Barta's bound for the Heisenberg model on a 10-site fragment of the honeycomb lattice

For 10 spins 1/2, H = Σ Sᵢ·Sⱼ over 10 bonds: 1–2, 2–3, 3–4, 3–5, 4–6, 5–7, 6–8, 7–8, 8–9, 9–10. Bound the lowest energy E with total Sᶻ = 0, and the step from E to the lowest energy with Sᶻ = 1.

Bounds are rounded outwards (lower ones down, upper ones up) unless marked “about”. Errors and the step's range come from the printed bounds.

Rotating the sublattice {1,3,6,7,9} by π about z (Marshall) makes every exchange element −1/2, so E ≥ min Hψ/ψ for any ψ > 0 on the 252 configurations with 5 spins down. By Lieb–Mattis the ground state has spin (5 − 5)/2 = 0, so E is its energy. If a counts antiparallel bonds, ψ = 1 has Hψ/ψ = 2.5 − a. As a is at most 10 and averages 10×2×5×5/(10×9) = 50/9, −7.5 ≤ E ≤ −3.055.

Take ψ = tᵃ with t = 1.41. Exchanging an antiparallel bond's spins adds −½t^(the change in a) to the diagonal energy. The worst configuration at each a:
a | configurations | down spins of the worst | Hψ/ψ
10 | 2 | {1,3,6,7,9} | −2.5 − ½(2t⁻¹ + 2t⁻² + 6t⁻³) ≥ −4.783
9 | 4 | {2,3,6,7,9} | −2 − ½(t + 3t⁻¹ + 2t⁻² + 3t⁻³) ≥ −4.807
8 | 16 | {1,3,5,6,9} | −1.5 − ½(t² + 6t⁻¹ + t⁻²) ≥ −4.874
7 | 48 | {2,3,5,6,9} | −1 − ½(t² + 2t + 3t⁻¹ + t⁻²) ≥ −4.720
6 | 60 | {2,3,4,8,9} | −0.5 − ½(t³ + 3t + 1 + t⁻¹) ≥ −4.872
5 | 56 | {2,4,6,7,8} | −½(t³ + t² + t + 2t⁻¹) ≥ −3.810
4 | 48 | {1,2,6,7,8} | 0.5 − ½(2t³ + 2t²) ≥ −4.292
3 | 12 | {2…6} | 1 − ½(t³ + t² + t) ≥ −2.101
2 | 6 | {1,2,3,4,6} | 1.5 − ½(2t³) ≥ −1.304
So E ≥ −4.874. Raising t worsens the row a = 6, and lowering it a = 8. Numerically, those values of a hold 9.9% and 23% of the true state's weight.

For comparison, H is the sum of the stars of 1, 2 and 3 bonds around {1,3,6,7,9}, with the minima −(1 + 2)/4, −(2 + 2)/4 and −(3 + 2)/4, so E ≥ −0.75 − 3×1 − 1.25 = −5.

The eigenvector certifies −4.52312 ≤ E ≤ −4.52311. Barta's and Rayleigh's bounds, each optimized, with parameters counted after symmetry and errors relative to that upper end:
  tᵃ (1 parameter): −4.874 (7.8%) and −4.288 (5.2%)
  a factor per bond (4 parameters): −4.774 (5.5%) and −4.464 (1.3%)
  + pairs at distance 2 (8 parameters): −4.714 (4.2%) and −4.490 (0.73%)
  + all pairs (14 parameters): −4.589 (1.5%) and −4.5200 (0.069%)
Rayleigh's best t is about 1.656, and at its unrounded value Barta's bound is about −6.8.

With 4 spins down, such functions give [−4.139, −4.0199]. So by them alone the singlet–triplet gap lies between −4.139 + 4.52 = 0.381 and −4.0199 + 4.589 = 0.5691. That sector's eigenvector certifies [−4.02833, −4.02832], and the two eigenvectors narrow the difference to [0.49478, 0.4948].